Onsager's bound for 52 ions in a round harmonic trap

52 classical point ions move in three dimensions: 20 of kind A (charge q = 2, stiffness s = 1), 2 of kind B (charge q = 1, stiffness s = 2) and 30 of kind C (charge q = 1, stiffness s = 3). A pair at distance r has the energy qq′/r, and the trap gives each particle qsρ²/2, where ρ is its distance from the centre. A charge 4 of the same sign is fixed at the centre. Enclose the lowest energy E₀.

Bounds are rounded outwards (lower ones down, upper ones up). Percentage gaps come from the printed bounds.

Onsager's idea is to smear each charge over a ball of radius a. By Newton's theorem that can only lower the repulsions, and it adds the self-energy 3q²/(5a). The result is a charged fluid, whose energy is convex in its density, so it can't lie below the fluid's equilibrium.

The fluid. A layer that encloses the charge y balances at ρ³ = y/s, and adds (3/2)(sy²)^(1/3) per unit charge, whose integral is 0.9(sy⁵)^(1/3). Stiffer kinds lie inside, with empty gaps between them.
kind | y | ρ | energy
C | 4 to 34 | 1.101 to 2.246 | 450.09
B | 34 to 36 | 2.571 to 2.621 | 40.44
A | 36 to 76 | 3.302 to 4.236 | 874.00
The total is 1364.53.

Smearing also raises a particle's trap energy by (3/10)qsa². The two costs are least at a³ = q/s, when the ball has the fluid's density, and then total 0.9q²/a. The table uses the unrounded a.
kind | a | cost each | cost in all
A | 1.2599 | 2.85732 | 57.15
B | 0.7937 | 1.13393 | 2.27
C | 0.6934 | 1.29802 | 38.94
Subtracting 98.36 gives E₀ ≥ 1266.1.

The best of 300 numerical descents gives 1266.1 ≤ E₀ ≤ 1276.8. Its particles lie at these ρ:
kind | fluid | crystal | 2a | median distance to the nearest particle of any kind
A | 3.30–4.24 | 20 at 3.70–3.71 | 2.52 | 2.14
B | 2.57–2.62 | 2 at 2.59 | 1.59 | 1.32
C | 1.10–2.25 | 30 at 1.66–1.78 | 1.39 | 1.12

Overlapping balls account for 1.2% of the gap (uncertified, from unrounded values): 4 BC pairs within 1.49, the closest at 1.32 (under 0.1%) and 76 CC pairs within 1.39, the closest at 1.10 (1.2%). The rest is the smeared crystal's energy above the fluid's. Relative to the correlation energy, 87.73, by which the crystal undercuts the 1364.53 of the fluid, the gap is 12%. Other shapes, each at its best size, do no better:
smearing | lower bound | gap
hollow spheres | 1261.2 | 18%
Gaussian clouds | 1262.8 | 16%
balls of one radius, 0.942 | 1257.5 | 22%

By the virial theorem the trap holds a third of E₀, so in any ground state its energy is between 422.0 and 425.6.